Ground-state bootstrap of coupled anharmonic modes

On the whole of ℝ², with ħ = 1, H = 0.125p_x² + 0.5p_y² + V and
  V = 0.5x² + 0.1x⁴ + 0.5y² + 0.5y⁴ + xy² − 0.5y³.
Bound the ground energy E₀ on both sides.

Bounds, including derived ones, are rounded outwards (lower ones down, upper ones up). Widths and growth factors come from the printed numbers, and keep two significant digits.

The partial derivatives of V are
  V_x = 0.4x³ + y² + x
  V_y = 2y³ + 2xy − 1.5y² + y
Stationarity, ⟨[H, O]⟩ = 0, gives
  O = xp_x: ⟨p_x²⟩ = 1.6⟨x⁴⟩ + 4⟨xy²⟩ + 4⟨x²⟩
  O = yp_y: ⟨p_y²⟩ = 2⟨y⁴⟩ + 2⟨xy²⟩ − 1.5⟨y³⟩ + ⟨y²⟩
  O = p_x: 0.4⟨x³⟩ + ⟨y²⟩ + ⟨x⟩ = 0
  O = p_y: 2⟨y³⟩ + 2⟨xy⟩ − 1.5⟨y²⟩ + ⟨y⟩ = 0
So E₀ = ⟨ε⟩, with ε = 0.3x⁴ + 1.5y⁴ + 2.5xy² − 1.25y³ + x² + y².

Every state has ⟨O†O⟩ ≥ 0, and the ground state also has ⟨O†[H, O]⟩ ≥ 0, as O cannot lower its energy. For O = ∂_x + W, with a polynomial W, these are ⟨P⟩ ≥ 0 and ⟨N⟩ ≥ 0, where
  P = 4xV_x + W² − W_x, N = ½V_xx − 2WV_x + 0.125W_x² + 0.5W_y², and likewise in the other variables, with their own ⟨p²⟩ from above as the first term of P.

From below:
  O = ∂_x + 0.12 + 1.8x − 0.74y − 0.4x² + 0.01xy + 1.7y²: P₁ = 1.76x⁴ − 0.008x³y − 1.3599x²y² + 0.034xy³ + 2.89y⁴ − 1.44x³ + 0.628x²y + 10.1052xy² − 2.516y³ + 7.144x² − 2.6616xy + 0.9556y² + 1.232x − 0.1876y − 1.7856
  O = ∂_y − 0.07 + 0.49x + 0.94y + 0.02x² + 0.06xy: P₂ = 0.0004x⁴ + 0.0024x³y + 0.0036x²y² + 2y⁴ + 0.0196x³ + 0.0964x²y + 2.1128xy² − 1.5y³ + 0.2373x² + 0.9128xy + 1.8836y² − 0.1286x − 0.1316y − 0.9351
  ε − 0.125P₁ − 0.5P₂ = 0.0798x⁴ − 0.0002x³y + 0.1681875x²y² − 0.00425xy³ + 0.13875y⁴ + 0.1702x³ − 0.1267x²y + 0.18045xy² − 0.1855y³ − 0.01165x² − 0.1237xy − 0.06125y² − 0.0897x + 0.08925y + 0.69075
This equals 0.61 + vᵀGv, where the positive pivots of G's Gaussian elimination show that it is a sum of squares:
  v = (y², xy, x², y, x, 1), G = [0.13875, −0.002125, 0.07, −0.09275, 0.063, −0.081; −0.002125, 0.0281875, −0.0001, 0.027225, −0.012, −0.007; 0.07, −0.0001, 0.0798, −0.05135, 0.0851, −0.059; −0.09275, 0.027225, −0.05135, 0.10075, −0.05485, 0.044625; 0.063, −0.012, 0.0851, −0.05485, 0.10635, −0.04485; −0.081, −0.007, −0.059, 0.044625, −0.04485, 0.08075], pivots ≈ 0.14, 0.028, 0.044, 0.014, 0.0075, 0.0053
Hence E₀ ≥ 0.61.

From above:
  O = ∂_x + 3.4x + 0.2y: N₃ = −2.72x⁴ − 0.16x³y − 6.8xy² − 0.4y³ − 6.2x² − 0.4xy + 1.965
  O = ∂_y + 0.2x + 2.6y: N₄ = −0.8xy³ − 10.4y⁴ − 0.8x²y − 9.8xy² + 7.8y³ − 0.4xy − 2.2y² + x − 1.5y + 3.885
  −ε − 0.15N₃ − 0.17N₄ + 0.14V_x − 0.04V_y = 0.108x⁴ + 0.024x³y + 0.136xy³ + 0.268y⁴ + 0.056x³ + 0.136x²y + 0.186xy² − 0.096y³ − 0.07x² + 0.048xy − 0.426y² − 0.03x + 0.215y − 0.9552
This equals −1.44 + vᵀGv:
  v = (y², xy, x², y, x, 1), G = [0.268, 0.068, −0.037, −0.048, 0.042, −0.26; 0.068, 0.074, 0.012, 0.051, 0.053, −0.031; −0.037, 0.012, 0.108, 0.015, 0.028, −0.074; −0.048, 0.051, 0.015, 0.094, 0.055, 0.1075; 0.042, 0.053, 0.028, 0.055, 0.078, −0.015; −0.26, −0.031, −0.074, 0.1075, −0.015, 0.4848], pivots ≈ 0.27, 0.057, 0.095, 0.013, 0.0098, 0.010
Hence E₀ ≤ 1.44.

Give weight 1 to x and y and weight 2 to each momentum. Both conditions, for all O up to a total weight, and stationarity, for products of two such O, form a semidefinite program in the moments. Its least and greatest ⟨H⟩ bound E₀, and its duals are checked exactly. The width between the bounds is relative to the zero-point energy, E₀ − min V ≈ 0.838.

constraints | free moments | lower | upper | width | seconds
⟨V⟩ with position moments only | 14 | −0.0001 | none | — | 0.01
weight 2, without ⟨O†[H, O]⟩ ≥ 0 | 11 | 0.655 | none | — | 0.02
weight 2 (8 operators) | 17 | 0.655 | 1.223 | 0.68 | 0.02
weight 3 (16 operators) | 35 | 0.8360 | 0.853 | 0.020 | 0.07
weight 4 (30 operators) | 52 | 0.8377390 | 0.837846 | 1.3×10⁻⁴ | 0.3
weight 5 (50 operators) | 85 | 0.837746721 | 0.83774700 | 3.3×10⁻⁷ | 2
weight 6 (80 operators) | 115 | 0.837746750 | 0.837746751 | 1.2×10⁻⁹ | 10

Trial states give E₀ ≤ 0.865 (Hartree product) and E₀ ≤ 0.837746751 (44 oscillator states a variable). The bootstrap's upper bound passes the first at weight 3.

With constraints left out at weight 4, each bound's distance from the opposite end of the best interval, [0.837746750, 0.837746751], grows by the factor in brackets:

restriction | lower | upper
momenta appear in no product | 0.8301 (×990) | 1.179 (×3400)
⟨O†O⟩ only without momenta | 0.780 (×7500) | 0.8471 (×94)
⟨O†O⟩ only to weight 3 | 0.83736 (×50) | 0.8415 (×38)
no O of weight 4 acts on x | 0.83761 (×18) | 0.8396 (×19)
no O of weight 4 acts on y | 0.8364 (×170) | 0.8472 (×95)

The same constraints bound other means. The further columns are uncertified.

mean of | certified at weight 4 | a loose optimum at weight 2, without ⟨O†[H, O]⟩ ≥ 0 | Hartree product state
x | [−0.35548, −0.35528] | −0.53 | −0.33
y | [0.28517, 0.28544] | 0.36 | 0.24
x² | [0.36622, 0.36639] | 0.54 | 0.32
y² | [0.47334, 0.47361] | 0.75 | 0.42
xy | [−0.15701, −0.15680] | −0.33 | −0.077
x⁴ | [0.35842, 0.35872] | 0.58 | 0.27
p_x² | [1.10195, 1.10215] | 1.10 | 1.17

The covariance of x and y is in [−0.05570, −0.05533], so they are anticorrelated. The variance of x is at least 0.239, so the dipole sum rule makes its polarizability at least 16 × 0.239² ≥ 0.913. The harmonic approximation min V + ½Σω, with min V ≈ 0 and ω ≈ 0.5, 1, gives 0.75, which is provably too low.